Making a bootstrap see the offset charge of a Cooper-pair box with Josephson energy −4 cos φ

An island has H = 4(n − g)² + V in units of e²/2C, with V = −4 cos φ and offset charge g = 0.4. The phase has period 2π, and n = −i d/dφ counts Cooper pairs, with no cut-off. Bound the ground energy E₀.

Bounds, including those on the charging energy, ε and the shift, are rounded outwards (lower ones down, upper ones up). Gaps and percentages come from the printed numbers.

The charging energy is 4n² − 3.2n + 0.64. With u = exp(iφ), n − g has the same commutators as n, so squares alone can't prove more than the ground energy at g = 0. But charges are integers, which makes P = n(n − 1) nonnegative.

Subtracting
  0.9n(n − 1)
leaves the charging energy 3.1n² − 2.3n + 0.64, which is at least 0.2133 for all real n. Its offset can only raise the energy, so E₀ ≥ 0.2133 + min ε, where ε is the local energy of any exp F under 3.1n² + V. Take
  F = 0.7 cos φ
  ∂F = −0.7 sin φ
  ε = −0.7595 − 1.83 cos φ + 0.7595 cos 2φ
A sum of squares proves ε ≥ −2.08, so E₀ ≥ −1.8667. With more harmonics,
  F = 0.86 cos φ − 0.04 cos 2φ
  ε = −1.1563 − 1.12072 cos φ + 0.65038 cos 2φ − 0.21328 cos 3φ + 0.00992 cos 4φ
Now ε ≥ −1.86, so E₀ ≥ −1.6467. On the charge states −1, 0, 1, 2,
  H = [7.84, −2, 0, 0; −2, 0.64, −2, 0; 0, −2, 1.44, −2; 0, 0, −2, 10.24],
and the vector (0.22, 1, 0.8, 0.14) gives E₀ ≤ −1.3970.

Level L imposes ⟨O†O⟩ ≥ 0 on products of up to L of V's exponentials, or up to L − 1 and one charge, and ⟨O†PO⟩ ≥ 0 on products of up to L − 1. The duals are checked exactly. The gap is the distance to the best upper bound, relative to the shift E₀(g) − E₀(0) ≈ 0.111.

L | free moments | lower bound without P | with P | gap | seconds
1 | 5 | −1.87 | −1.85 | 4.0 | 0.01
2 | 11 | −1.553 | −1.424 | 0.19 | 0.02
3 | 17 | −1.5196 | −1.40418 | 0.0072 | 0.02
4 | 23 | −1.51462 | −1.403405 | 2.6×10⁻⁴ | 0.03
5 | 29 | −1.514023 | −1.40337687 | 7.6×10⁻⁶ | 0.05

A trial state with |n| ≤ 30 gives E₀ ≤ −1.40337603. At g = 0, the last bound without P and a similar trial state put E₀(0) in [−1.514023, −1.51395688], so the shift lies in [0.1105800, 0.1106470]. At level 2 the heaviest term with P is about 2.0 O†PO, with O ≈ 1 − 0.2u − 0.2u⁻¹, rounded to tenths and without any smaller terms.

kept at level 3 (selected cases) | lower bound | part of the full gain
no P | −1.5196 | 0%
only ⟨P⟩ ≥ 0 | −1.5195 | 0.09%
⟨O†PO⟩ with up to one exponential | −1.4227 | 84.0%
everything | −1.4042 | 100%

The last optimum without P has ⟨n⟩ = g and ⟨n(n − 1)⟩ = −0.0061, which no integer charge allows.

As the offset varies:

g | E₀, from level 3 and a trial state
0.1 | [−1.5105, −1.5030]
0.2 | [−1.4798, −1.4736]
0.3 | [−1.4380, −1.4356]
0.5 | [−1.39111, −1.39067]